⁵⁸Ni in Elliott's model with Majorana exchange and spin–orbit coupling: Casimir bounds

⁵⁸Ni is modelled as eight protons and ten neutrons in the pf shell, a finite basis of ten oscillator orbitals, outside ⁴⁰Ca. In MeV,
H = −0.01 Q·Q − 0.2 M − 0.5 Σl·s,
where Q = Σ √(16π/5) r²Y₂ is Elliott's quadrupole operator within the shell (oscillator length 1), M sums the exchange of positions over all pairs, and Σl·s is the spin–orbit coupling. Bound the ground-state energy E.

Bounds are rounded outwards (lower ones down, upper ones up). Gaps come from the printed numbers.

E is at least the sum of the terms' separate minima, which group theory bounds. Q·Q = 4C − 3L(L + 1) ≤ 4C, with the SU(3) Casimir C = λ² + μ² + λμ + 3λ + 3μ. The orbital symmetry is a Young diagram of 18 boxes, with at most four columns (for the four spin–isospin states), the first two holding at least 10. Its greatest C comes from giving its rows to orbitals (n_z, n_x, n_y) in an extreme order, with λ = Σ(n_z − n_x) and μ = Σ(n_x − n_y). For [4 4 4 4 2],
4·(3,0,0) + 4·(2,1,0) + 4·(2,0,1) + 4·(1,2,0) + 2·(1,1,1) = (34, 14, 6), so (λ, μ) = (20, 8) and C = 708.
Another order gives 4·(3,0,0) + 4·(2,1,0) + 4·(1,2,0) + 4·(2,0,1) + 2·(0,3,0) = (32, 18, 4), so (λ, μ) = (14, 14) and C = 672.
Another order gives 4·(3,0,0) + 4·(2,1,0) + 4·(1,2,0) + 4·(0,3,0) + 2·(2,0,1) = (28, 24, 2), so (λ, μ) = (4, 22) and C = 666.
M is fixed by the diagram, as pairs in a row minus pairs in a column: 25 − 32 = −7.
The best eight of the 53 diagrams are:
diagram | quanta | (λ, μ) | C | M | −0.04 C − 0.2 M
[4 4 4 4 2] | (34, 14, 6) | (20, 8) | 708 | −7 | −26.92
[4 4 4 4 1 1] | 4·(3,0,0) + 4·(2,1,0) + 4·(2,0,1) + 4·(1,2,0) + (1,1,1) + (1,0,2) = (34, 13, 7) | (21, 6) | 684 | −9 | −25.56
[4 4 4 3 3] | 4·(3,0,0) + 4·(2,1,0) + 4·(2,0,1) + 3·(1,2,0) + 3·(1,1,1) = (34, 13, 7) | (21, 6) | 684 | −9 | −25.56
[4 4 4 3 2 1] | 4·(3,0,0) + 4·(2,1,0) + 4·(2,0,1) + 3·(1,2,0) + 2·(1,1,1) + (1,0,2) = (34, 12, 8) | (22, 4) | 666 | −12 | −24.24
[4 4 4 2 2 2] | 4·(3,0,0) + 4·(2,1,0) + 4·(2,0,1) + 2·(1,2,0) + 2·(1,1,1) + 2·(1,0,2) = (34, 10, 10) | (24, 0) | 648 | −15 | −22.92
[4 4 4 3 1 1 1] | 4·(3,0,0) + 4·(2,1,0) + 4·(2,0,1) + 3·(1,2,0) + (1,1,1) + (1,0,2) + (0,3,0) = (33, 14, 7) | (19, 7) | 621 | −15 | −21.84
[4 4 3 3 3 1] | 4·(3,0,0) + 4·(2,1,0) + 3·(2,0,1) + 3·(1,2,0) + 3·(1,1,1) + (1,0,2) = (33, 13, 8) | (20, 5) | 600 | −15 | −21
[4 4 4 2 2 1 1] | 4·(3,0,0) + 4·(2,1,0) + 4·(2,0,1) + 2·(1,2,0) + 2·(1,1,1) + (1,0,2) + (0,3,0) = (33, 13, 8) | (20, 5) | 600 | −17 | −20.6

Next, l·s is 3/2 in f7/2, 1/2 in p3/2, −1 in p1/2 and −2 in f5/2. Filling in that order with protons and with neutrons, Σl·s ≤ [8·(3/2)] + [8·(3/2) + 2·(1/2)] = 25. Together, E ≥ −26.92 − 0.5·25 = −39.42 MeV.

The density-matrix conditions DQG (⟨O†O⟩ ≥ 0 for O quadratic in the nucleon operators) and T1, T2 (⟨O†O + OO†⟩ ≥ 0 for cubic O), averaged over isospin with ⟨T²⟩ ≥ 2, treat the terms together. The caps Q·Q ≤ 2832, M ≤ −7 and Σl·s ≤ 25 can be added to them. Gaps to the best upper bound are shares of the quadrupole energy's cap, 28.32 MeV, and the relaxations' means are uncertified.
method | bound | gap | ⟨Q·Q⟩ | ⟨M⟩ | ⟨Σl·s⟩ | time
separate minima | ≥ −39.42 | 45% | – | – | – | –
DQG | ≥ −46.78 | 71% | 4782.83 | −5.63 | 0.14 | 0.3 s
DQG, caps | ≥ −33.26 | 24% | 2832.00 | −9.46 | 13.66 | 0.3 s
DQG, T1, T2 | ≥ −30.07 | 12% | 2813.51 | −8.27 | 7.17 | 29 s
DQG, T1, T2, caps | ≥ −30.07 | 12% | 2813.51 | −8.27 | 7.17 | 28 s
Hartree–Fock | ≤ −26.59 | – | 2562.28 | −8.62 | 5.40 | 0.3 s

The DQG optimum exceeds Q·Q's cap by 1950.83 and M's cap by 1.37. Adding one cap alone raises its bound to −33.26 for Q·Q and −46.46 for M, and the other changes nothing to these digits. With T1 and T2, the caps add nothing to these digits. In the best trial state, the terms fall short of their caps by 0.01·(2832 − 2562.28) ≈ 2.70 MeV (Q·Q), 0.2·(−7 − (−8.62)) ≈ 0.32 MeV (M) and 0.5·(25 − 5.40) ≈ 9.80 MeV (Σl·s). In all, −30.07 ≤ E ≤ −26.59 MeV, with the lower bound from the row for DQG, T1 and T2, whose own certificate isn't printed. Since no other term can pass its cap, the ground state has ⟨Q·Q⟩ ≥ (26.59 − 0.2·(−7) − 0.5·25)/0.01 ≥ 1549.